A lower bound worked in full for the azide ion (N₃⁻), (4e, 4o)

The model geometry is linear, with these bond lengths in Å: N1–N2, N2–N3 1.18. H is the Coulomb Hamiltonian of 4 electrons in the 4 natural orbitals of a ¹Ag CASSCF/cc-pVTZ solution, with 9 inner orbitals (4 ag, 3 b₁u, 1 b₂u, 1 b₃u) kept full.

Orbitals (D2h labels; main atomic weights):
1 (b₂g), 2 (b₃g): nonbonding π; N1/N3 2p 98%
3 (b₂u), 4 (b₃u): π*(N–N); N1/N3 2p 59%, N2 2p 36%

With E_pq = Σ_σ a†_pσ a_qσ, and leaving out the constant energy of the nuclei and inner orbitals, H = Σ h_pq E_pq + ½ Σ (pq|rs)(E_pq E_rs − δ_qr E_ps). The integrals below, rounded to whole millihartrees (mEh), define this finite model, whose lower bounds say nothing about the continuum. Those not related to them by permutation symmetry are zero.
h₁₁ = −1301, h₂₂ = −1301, h₃₃ = −997, h₄₄ = −997
(11|11) = 435, (22|22) = 435, (33|33) = 489, (44|44) = 489, (11|22) = 402, (11|33) = 417, (11|44) = 445, (22|33) = 445, (22|44) = 417, (33|44) = 456
(12|12) = 16, (13|13) = 12, (14|14) = 157, (23|23) = 157, (24|24) = 12, (34|34) = 17
(12|34) = 14, (13|24) = 12, (14|23) = 134

Enclose its lowest singlet energy E by a trial state and a certificate short enough to check.

Energy bounds are rounded outwards (lower ones down, upper ones up), and floors on eigenvalues and the certificate's constant are rounded down. Gaps come from the printed energies.

The determinant Φ with occupations |2200⟩ has E₀ = 2h₁₁ + 2h₂₂ + (11|11) + (22|22) + 4(11|22) − 2(12|12) = −2758. These orthogonal functions have its spin:
E₃₂E₄₁Φ, with squared norm 4 and coupling to Φ −2(13|24) + 4(14|23) = 512
E₃₂²Φ/2, with coupling to Φ (23|23) = 157, lies −2h₂₂ + 2h₃₃ − (22|22) + (33|33) − 4(11|22) + 4(11|33) + 2(12|12) − 2(13|13) = 730 above it
E₄₁²Φ/2, with coupling to Φ (14|14) = 157
E₃₁²E₄₂²Φ/4, with coupling to Φ 0
On Φ and these, H − E₀ has the lower triangle [0; 512, 4118; 157, 508, 730; 157, 508, 0, 730; 0, 512, 157, 157, 1538]. The coefficients 1, −0.09, −0.15, −0.15, 0.06 give E ≤ −2758 − 98.367/1.081 ≤ −2848.99. Full CI, which is numerically exact, gives E ≤ −2850.807, so the correlation energy E₀ − E is 92.807 mEh.

On 4 electrons, H is a sum over pairs of K = (h + h′)/3 + v, where h and h′ act on the pair's two electrons and v is their repulsion. A singlet has on average 3 singlet and 3 triplet pairs. Each costs at least K's lowest eigenvalue for its spin (the D condition). The normalized pair 11 has 2×(−1301)/3 + 435 = −432.3, and 12 has (−1301 − 1301)/3 + 402 ± 16. Here are K's blocks, as rounded lower triangles, each with a floor on its eigenvalues that was proved by exact elimination.
Singlet 11, 22, 33, 44: [−432.3; 16.0, −432.3; 12.0, 157.0, −175.7; 157.0, 12.0, 17.0, −175.7] ≥ −513.9
Singlet 12, 34: [−449.3; 146.0, −191.7] ≥ −515.3
Singlet 13, 24: [−337.0; 148.0, −337.0] ≥ −485.0
Singlet 14, 23: [−164.0; 26.0, −164.0] ≥ −190.0
Triplet 12, 34: [−481.3; −122.0, −225.7] ≥ −530.3
Triplet 13, 24: [−361.0; −120.0, −361.0] ≥ −481.0
Triplet 14, 23: [−478.0; 2.0, −478.0] ≥ −480.0
So E ≥ −3×515.3 − 3×530.3 = −3136.8, a gap of 308% of the correlation energy.

Holes give the Q condition. The full shell has the Fock elements F₁₁ = −1301 + 435 + 2×402 − 16 + 2×417 − 12 + 2×445 − 157 = 1477, F₂₂ = −1301 + 435 + 2×402 − 16 + 2×445 − 157 + 2×417 − 12 = 1477, F₃₃ = −997 + 489 + 2×417 − 12 + 2×445 − 157 + 2×456 − 17 = 1942 and F₄₄ = −997 + 489 + 2×445 − 157 + 2×417 − 12 + 2×456 − 17 = 1942, and the energy tr(h + F) = 2242. Its 4 holes have −F for h and the same repulsion, and form 3 singlet and 3 triplet pairs.
Singlet 11, 22, 33, 44: [−549.7; 16.0, −549.7; 12.0, 157.0, −805.7; 157.0, 12.0, 17.0, −805.7] ≥ −888.0
Singlet 12, 34: [−566.7; 146.0, −821.7] ≥ −888.1
Singlet 13, 24: [−710.7; 148.0, −710.7] ≥ −858.7
Singlet 14, 23: [−537.7; 26.0, −537.7] ≥ −563.7
Triplet 12, 34: [−598.7; −122.0, −855.7] ≥ −904.4
Triplet 13, 24: [−734.7; −120.0, −734.7] ≥ −854.7
Triplet 14, 23: [−851.7; 2.0, −851.7] ≥ −853.7
So E ≥ 2242 − 3×888.1 − 3×904.4 = −3135.5, a gap of 307%.

Subtracting squares first does better. Let γ_pq = ⟨E_pq⟩ and Γ_pq,rs = Σ_στ ⟨a†_pσ a†_qτ a_sτ a_rσ⟩ = Γ_qp,sr = Γ_rs,pq in a real state, so that ⟨H⟩ = Σ h_pq γ_pq + ½ Σ (pr|qs) Γ_pq,rs. ‖B‖² is ⟨B†B⟩ summed over any spin components, P†_pq = a†_p↑a†_q↓ + a†_q↑a†_p↓ (one term if p = q), and σ_pq = a†_p σ a_q with Pauli's matrices.
s₁ = ‖E₁₄ + E₂₃ + 0.33E₃₂ + 0.33E₄₁‖² = 0.1089γ₁₁ + 0.1089γ₂₂ + γ₃₃ + γ₄₄ + 1.1089Γ₁₄,₄₁ + 1.1089Γ₂₃,₃₂ + 0.66Γ₁₁,₄₄ + 1.32Γ₁₂,₄₃ + 2.2178Γ₁₃,₄₂ + 0.66Γ₂₂,₃₃
s₂ = ‖P†₁₁ + P†₂₂ + 0.18P†₃₃ + 0.18P†₄₄‖² = 2.0648 − γ₁₁ − γ₂₂ − 0.0324γ₃₃ − 0.0324γ₄₄ + 0.5Γ₁₁,₁₁ + 0.5Γ₂₂,₂₂ + 0.0162Γ₃₃,₃₃ + 0.0162Γ₄₄,₄₄ + Γ₁₁,₂₂ + 0.18Γ₁₁,₃₃ + 0.18Γ₁₁,₄₄ + 0.18Γ₂₂,₃₃ + 0.18Γ₂₂,₄₄ + 0.0324Γ₃₃,₄₄
s₃ = ‖E₁₄ − E₂₃ + 0.04E₃₂ − 0.04E₄₁‖² = 0.0016γ₁₁ + 0.0016γ₂₂ + γ₃₃ + γ₄₄ + 1.0016Γ₁₄,₄₁ + 1.0016Γ₂₃,₃₂ − 0.08Γ₁₁,₄₄ + 0.16Γ₁₂,₄₃ − 2.0032Γ₁₃,₄₂ − 0.08Γ₂₂,₃₃
s₄ = ‖E₁₃ + E₂₄‖² = γ₃₃ + γ₄₄ + Γ₁₃,₃₁ + Γ₂₄,₄₂ + 2Γ₁₄,₃₂
s₅ = ‖σ₁₄ + σ₂₃ − 0.19σ₃₂ − 0.19σ₄₁‖² = 0.1083γ₁₁ + 0.1083γ₂₂ + 3γ₃₃ + 3γ₄₄ − 2.0722Γ₁₄,₁₄ − 1.0361Γ₁₄,₄₁ − 2.0722Γ₂₃,₂₃ − 1.0361Γ₂₃,₃₂ + 1.14Γ₁₁,₄₄ + 1.52Γ₁₂,₃₄ + 0.76Γ₁₂,₄₃ − 4.1444Γ₁₃,₂₄ − 2.0722Γ₁₃,₄₂ + 1.14Γ₂₂,₃₃
s₆ = ‖E₁₂ − E₂₁ + 0.93E₄₃ − 0.93E₃₄‖² = γ₁₁ + γ₂₂ + 0.8649γ₃₃ + 0.8649γ₄₄ + 2Γ₁₂,₂₁ + 1.7298Γ₃₄,₄₃ − 2Γ₁₁,₂₂ + 3.72Γ₁₃,₂₄ − 3.72Γ₁₄,₂₃ − 1.7298Γ₃₃,₄₄
s₇ = ‖E₁₂ + E₂₁ + 0.94E₃₄ + 0.94E₄₃‖² = γ₁₁ + γ₂₂ + 0.8836γ₃₃ + 0.8836γ₄₄ + 2Γ₁₂,₂₁ + 1.7672Γ₃₄,₄₃ + 2Γ₁₁,₂₂ + 3.76Γ₁₃,₂₄ + 3.76Γ₁₄,₂₃ + 1.7672Γ₃₃,₄₄
s₈ = ‖P†₂₂ − P†₁₁ + 0.15P†₃₃ − 0.15P†₄₄‖² = 2.045 − γ₁₁ − γ₂₂ − 0.0225γ₃₃ − 0.0225γ₄₄ + 0.5Γ₁₁,₁₁ + 0.5Γ₂₂,₂₂ + 0.01125Γ₃₃,₃₃ + 0.01125Γ₄₄,₄₄ − Γ₁₁,₂₂ − 0.15Γ₁₁,₃₃ + 0.15Γ₁₁,₄₄ + 0.15Γ₂₂,₃₃ − 0.15Γ₂₂,₄₄ − 0.0225Γ₃₃,₄₄

In ⟨H⟩ − 182.2s₁ − 41s₂ − 49.6s₃ − 38.9s₄ − 12.3s₅ − 13s₆ − 6s₇ − 12s₈, these coefficients change:
constant: −2.0648×41 − 2.045×12 ≥ −109.2
γ₁₁: −1301 − 0.1089×182.2 + 41 − 0.0016×49.6 − 0.1083×12.3 − 13 − 6 + 12 ≈ −1288.25
γ₂₂: −1301 − 0.1089×182.2 + 41 − 0.0016×49.6 − 0.1083×12.3 − 13 − 6 + 12 ≈ −1288.25
γ₃₃: −997 − 182.2 + 0.0324×41 − 49.6 − 38.9 − 3×12.3 − 0.8649×13 − 0.8836×6 + 0.0225×12 ≈ −1319.55
γ₄₄: −997 − 182.2 + 0.0324×41 − 49.6 − 38.9 − 3×12.3 − 0.8649×13 − 0.8836×6 + 0.0225×12 ≈ −1319.55
Γ₁₁,₁₁: 217.5 − 0.5×41 − 0.5×12 = 191
Γ₁₂,₂₁: 16 − 2×13 − 2×6 = −22
Γ₁₃,₃₁: 12 − 38.9 = −26.9
Γ₁₄,₁₄: 445 + 2.0722×12.3 ≈ 470.49
Γ₁₄,₄₁: 157 − 1.1089×182.2 − 1.0016×49.6 + 1.0361×12.3 ≈ −81.98
Γ₂₂,₂₂: 217.5 − 0.5×41 − 0.5×12 = 191
Γ₂₃,₂₃: 445 + 2.0722×12.3 ≈ 470.49
Γ₂₃,₃₂: 157 − 1.1089×182.2 − 1.0016×49.6 + 1.0361×12.3 ≈ −81.98
Γ₂₄,₄₂: 12 − 38.9 = −26.9
Γ₃₃,₃₃: 244.5 − 0.0162×41 − 0.01125×12 ≈ 243.7
Γ₃₄,₄₃: 17 − 1.7298×13 − 1.7672×6 ≈ −16.09
Γ₄₄,₄₄: 244.5 − 0.0162×41 − 0.01125×12 ≈ 243.7
Γ₁₁,₂₂: 16 − 41 + 2×13 − 2×6 + 12 = 1
Γ₁₁,₃₃: 12 − 0.18×41 + 0.15×12 = 6.42
Γ₁₁,₄₄: 157 − 0.66×182.2 − 0.18×41 + 0.08×49.6 − 1.14×12.3 − 0.15×12 ≈ 17.51
Γ₁₂,₃₄: 24 − 1.52×12.3 ≈ 5.3
Γ₁₂,₄₃: 268 − 1.32×182.2 − 0.16×49.6 − 0.76×12.3 ≈ 10.21
Γ₁₃,₂₄: 28 + 4.1444×12.3 − 3.72×13 − 3.76×6 ≈ 8.06
Γ₁₃,₄₂: 268 − 2.2178×182.2 + 2.0032×49.6 + 2.0722×12.3 ≈ −11.24
Γ₁₄,₂₃: 28 + 3.72×13 − 3.76×6 = 53.8
Γ₁₄,₃₂: 24 − 2×38.9 = −53.8
Γ₂₂,₃₃: 157 − 0.66×182.2 − 0.18×41 + 0.08×49.6 − 1.14×12.3 − 0.15×12 ≈ 17.51
Γ₂₂,₄₄: 12 − 0.18×41 + 0.15×12 = 6.42
Γ₃₃,₄₄: 17 − 0.0324×41 + 1.7298×13 − 1.7672×6 + 0.0225×12 ≈ 27.83
Sharing each, unrounded, among its equal moments gives new integrals, and a new K.
Singlet 11, 22, 33, 44: [−476.84; 1.00, −476.84; 6.42, 17.51, −392.30; 17.51, 6.42, 27.83, −392.30] ≥ −480.77
Singlet 12, 34: [−478.84; 7.76, −439.79] ≥ −480.33
Singlet 13, 24: [−479.17; −1.59, −479.17] ≥ −480.76
Singlet 14: at least −480.76
Singlet 23: at least −480.76
Triplet 12, 34: [−434.84; −2.45, −407.61] ≥ −435.06
Triplet 13, 24: [−425.37; 9.65, −425.37] ≥ −435.02
Triplet 14, 23: [−316.80; 53.80, −316.80] ≥ −370.61
So E ≥ −109.2 − 3×480.77 − 3×435.06 = −2856.69, a gap of 6.3%, and with the short trial state −2856.69 ≤ E ≤ −2848.99.

What each square buys, with the weights optimized afresh each time:
square | E ≥ with those up to it | E ≥ with all but it
s₁ | −2888.2 | −3121
s₂ | −2866.0 | −2880.0
s₃ | −2863.6 | −2862.1
s₄ | −2862.3 | −2861.5
s₅ | −2858.8 | −2860.1
s₆ | −2857.6 | −2858.7
s₇ | −2856.7 | −2857.6
s₈ | −2855.3 | −2856.7

A semidefinite program over all squares of aa, a†a† and a†a (DQG) certifies −2854.42 (a gap of 3.9%, in 0.07 s). Adding T1 and T2′, the sums of two squares of cubic operators whose three-electron terms cancel, gives −2851.997 (a gap of 1.3%, in 0.2 s).